Is the CCSD density matrix that of any state? HSiO⁺ with O–Si–H at 120°, (8e, 8o)

The model geometry is linear, with these bond lengths in Å: Si–O 1.50; Si–H 1.49. From there the angle O–Si–H is set to 120°. H is the Coulomb Hamiltonian of 8 electrons in the 8 natural orbitals of a ¹A′ CASSCF/cc-pVDZ solution, with 7 inner orbitals (6 a′, 1 a″) kept full. This finite model is defined by its integrals in double precision, and its lower bounds say nothing about the continuum.

Orbitals (Cs labels; main atomic weights):
1 (a′): σ(Si–O); O 2p 58%, Si 3s 26%
2 (a′): σ(Si–H); H 1s 36%, Si 3p 24%, O 2p 20%
3 (a″): π(Si–O); O 2p 79%, Si 3p 19%
4 (a′): in-plane π(Si–O); O 2p 66%, Si 3p 23%
5 (a′): in-plane π*(Si–O); Si 3p 34%, O 2p 30%, Si 3s 21%
6 (a″): π*(Si–O); Si 3p 64%, O 2p 18%, non-valence 18%
7 (a′): σ*(Si–O, Si–H); Si 3p 28%, Si 3s 22%, H 1s 20%, non-valence 18%
8 (a′): σ*(Si–O, Si–H); Si 3p 50%, H 1s 20%, non-valence 20%

The determinant Φ with occupations |22220000⟩ lies at −363.9541 hartree. E is H's lowest singlet eigenvalue, in millihartree (mEh) from there, and −E will be called the correlation energy. Which positivity conditions do the CCSD moments break, and does that take the CCSD energy below E?

Energy bounds are rounded outwards (lower ones down, upper ones up), and the Hartree–Fock, MP2, CCSD and CCSD(T) energies towards E. The bounds' gaps, and the percentages that follow, come from the printed numbers.

⟨H⟩ is linear in the one- and two-electron density matrices (the moments), so its minimum under conditions that every state obeys is a lower bound, here certified in interval arithmetic. The minimizing moments are called the optimum. With annihilators a, occupations n = a†a and their total N, ⟨B†B⟩ ≥ 0 for any linear combination B of monomials aa (D), a†a† (Q) or a†a (G). For aaa (T1) or a†aa (T2), the three-electron terms cancel in ⟨B†B + BB†⟩ ≥ 0. The moments are spin-invariant, and obey the sum rules ⟨X(N − 8)⟩ = ⟨XS_z⟩ = 0 for X = 1 or a†a.

Full CI (924 ¹A′ functions) gives a state Ψ with the leading weights |22220000⟩ 0.893, |22202000⟩ 0.027, |22111100⟩ 0.017, |22020200⟩ 0.010, |20222000⟩ 0.0050, |12120110⟩ 0.0044. Ψ proves E ≤ −167.060 and is numerically exact, so a lower bound's gap to that is its own slack. MP2, CCSD (iterated from the CISD amplitudes) and CCSD(T) are floating-point values for the same H, on the restricted Hartree–Fock solution that Φ relaxes to. Its HOMO–LUMO gap is 0.54 hartree. In mEh from Φ, it lies at −1.149, MP2 at −163.459, CCSD at −162.734 and CCSD(T) at −165.084.

The CCSD moments are symmetrized matrix elements between its left (Λ) and right states. They obey the sum rules and give its energy, but since the two states differ, squares need not be positive. Like the optima, they are uncertified. In this selection, n with no arrow counts both spins, and S is an orbital's spin.
rounded mean of | Ψ | CCSD | DQG+T1+T2 | DQG
n₁ | 1.976 | 1.977 | 1.975 | 1.969
n₂ | 1.952 | 1.955 | 1.951 | 1.944
n₃ | 1.945 | 1.950 | 1.943 | 1.930
n₄ | 1.904 | 1.911 | 1.902 | 1.884
n₅ | 0.113 | 0.103 | 0.115 | 0.144
n₆ | 0.055 | 0.049 | 0.057 | 0.062
n₇ | 0.033 | 0.031 | 0.034 | 0.038
n₈ | 0.024 | 0.023 | 0.024 | 0.029
a†₅↑a†₅↓a₄↓a₄↑ | −0.165 | −0.160 | −0.166 | −0.186
a†₆↑a†₆↓a₃↓a₃↑ | −0.105 | −0.102 | −0.108 | −0.109
a†₅↑a†₅↓a₂↓a₂↑ | −0.069 | −0.066 | −0.069 | −0.068
S₃·S₆ | −0.017 | −0.015 | −0.016 | −0.017
S₄·S₅ | −0.015 | −0.014 | −0.015 | −0.016

An eigenvalue is the least value of a condition's mean square over B with coefficients of norm 1. For the CCSD moments:
condition | eigenvalue | its operator B
D | −0.00032 | 0.88 a₆↓a₆↑ − 0.33 a₅↓a₅↑ + 0.18 a₇↓a₅↑ − 0.18 a₇↑a₅↓ + 0.14 a₈↓a₅↑ + …
Q | −0.00038 | 0.82 a†₄↑a†₄↓ − 0.55 a†₃↑a†₃↓ + 0.13 a†₅↑a†₅↓ + …
G | −0.00032 | 0.56 a†₃↑a₆↑ − 0.56 a†₃↓a₆↓ − 0.37 a†₄↑a₅↑ + 0.37 a†₄↓a₅↓ + 0.15 a†₄↑a₇↑ + …
T1 | −0.00004 | 0.42 a₈↑a₄↓a₄↑ − 0.42 a₈↑a₄↑a₂↓ − 0.33 a₅↑a₄↓a₄↑ + 0.30 a₈↑a₄↓a₂↑ − 0.29 a₈↑a₂↑a₁↓ + …
T2 | −0.00073 | 0.40 n₅↓a₅↑ + 0.30 a†₃↑a₆↑a₄↑ + 0.28 n₈↓a₅↑ + 0.27 n₆↑a₅↑ + 0.24 n₆↓a₅↑ + …

CCSD violates D, for example on orbitals 3 [π(Si–O)], 4 [in-plane π(Si–O)], 5 [in-plane π*(Si–O)] and 6 [π*(Si–O)]. Take B₁ = a₄↑a₃↑ and B₂ = a₆↑a₅↑.
rounded mean of | Ψ | CCSD
B₁†B₁ = n₃↑n₄↑ | 0.92875 | 0.93277
B₂†B₂ = n₅↑n₆↑ | 0.00443 | 0.00174
B₁†B₂ = a†₃↑a†₄↑a₆↑a₅↑ | 0.04631 | 0.04132
In the last column the cross term's size exceeds the Cauchy–Schwarz limit √(0.93277×0.00174) = 0.04029. For B = B₁ − 20B₂, ⟨B†B⟩ = 0.93277 + 400×0.00174 − 40×0.04132 = −0.02403, against 0.84835 in Ψ.

CCSD violates Q, for example on orbitals 3 [π(Si–O)], 4 [in-plane π(Si–O)] and 6 [π*(Si–O)]. Take B₁ = a†₆↑a†₆↓, B₂ = a†₄↑a†₄↓ and B₃ = a†₃↑a†₃↓.
rounded mean of | Ψ | CCSD
B₁†B₁ = (1−n₆↑)(1−n₆↓) = 1 − n₆↑ − n₆↓ + n₆↑n₆↓ | 0.95806 | 0.96175
B₂†B₂ = (1−n₄↑)(1−n₄↓) = 1 − n₄↑ − n₄↓ + n₄↑n₄↓ | 0.03369 | 0.03070
B₃†B₃ = (1−n₃↑)(1−n₃↓) = 1 − n₃↑ − n₃↓ + n₃↑n₃↓ | 0.01294 | 0.01126
B₁†B₂ = a₆↓a₆↑a†₄↑a†₄↓ = a†₄↑a†₄↓a₆↓a₆↑ | −0.01661 | −0.01678
B₁†B₃ = a₆↓a₆↑a†₃↑a†₃↓ = a†₃↑a†₃↓a₆↓a₆↑ | −0.10510 | −0.10218
B₂†B₃ = a₄↓a₄↑a†₃↑a†₃↓ = a†₃↑a†₃↓a₄↓a₄↑ | 0.00558 | 0.00569
For B = 2B₁ − 2B₂ + 19B₃, the last column gives ⟨B†B⟩ = 4×0.96175 + 4×0.03070 + 361×0.01126 + 8×0.01678 − 76×0.10218 − 76×0.00569 = −0.02922, against 0.35954 in Ψ.

CCSD violates G, for example on orbitals 3 [π(Si–O)], 4 [in-plane π(Si–O)], 5 [in-plane π*(Si–O)] and 6 [π*(Si–O)]. Take B₁ = a†₆↑a₄↓, B₂ = a†₄↑a₆↓ and B₃ = a†₃↑a₅↓.
rounded mean of | Ψ | CCSD
B₁†B₁ = n₄↓(1−n₆↑) = n₄↓ − n₄↓n₆↑ | 0.93313 | 0.93719
B₂†B₂ = (1−n₄↑)n₆↓ = n₆↓ − n₄↑n₆↓ | 0.00871 | 0.00621
B₃†B₃ = (1−n₃↑)n₅↓ = n₅↓ − n₃↑n₅↓ | 0.00858 | 0.00591
B₁†B₂ = a†₄↓a₆↑a†₄↑a₆↓ = −a†₄↑a†₄↓a₆↓a₆↑ | 0.01661 | 0.01678
B₁†B₃ = a†₄↓a₆↑a†₃↑a₅↓ = a†₃↑a†₄↓a₆↑a₅↓ | 0.07691 | 0.07260
B₂†B₃ = a†₆↓a₄↑a†₃↑a₅↓ = −a†₃↑a†₆↓a₅↓a₄↑ | 0.00289 | 0.00291
For B = B₁ + 3B₂ − 13B₃, the last column gives ⟨B†B⟩ = 0.93719 + 9×0.00621 + 169×0.00591 + 6×0.01678 − 26×0.07260 − 78×0.00291 = −0.02203, against 0.33612 in Ψ.

The lower bounds L are:
conditions | L | gap over −E | seconds
DQ | −1091.140 | 553% | 0.3
DQG | −183.293 | 9.7% | 0.7
DQG+T1 | −174.192 | 4.3% | 1.0
DQG+T1+T2 | −168.220 | 0.69% | 7.7
Each comes with an identity ⟨H⟩ − L = a sum of squares, which holds for any moments that obey the sum rules. Split by condition, the certificates found give, in mEh:
certificate | moments | D | Q | G | T1 | T2 | rounding | ⟨H⟩ − L
DQ | Ψ | 472.288 | 451.791 | – | – | – | 0.001 | 924.080
DQ | CCSD | 465.378 | 463.028 | – | – | – | 0.000 | 928.406
DQG | Ψ | 2.620 | 1.546 | 12.065 | – | – | 0.002 | 16.233
DQG | CCSD | 2.647 | 1.502 | 16.409 | – | – | 0.001 | 20.559
DQG+T1 | Ψ | 0.355 | 0.114 | 3.999 | 2.662 | – | 0.002 | 7.132
DQG+T1 | CCSD | 0.144 | 0.056 | 8.590 | 2.667 | – | 0.001 | 11.458
DQG+T1+T2 | Ψ | 0.002 | 0.007 | 0.473 | 0.000 | 0.676 | 0.002 | 1.160
DQG+T1+T2 | CCSD | 0.008 | 0.029 | 2.474 | 0.000 | 2.974 | 0.001 | 5.486

CCSD is at least 4.326 mEh above E (about 2.6% of −E), although no state has its moments. CCSD(T) is at least 1.976 mEh above E (about 1.2% of −E). MP2 is at least 3.601 mEh above E (about 2.2% of −E).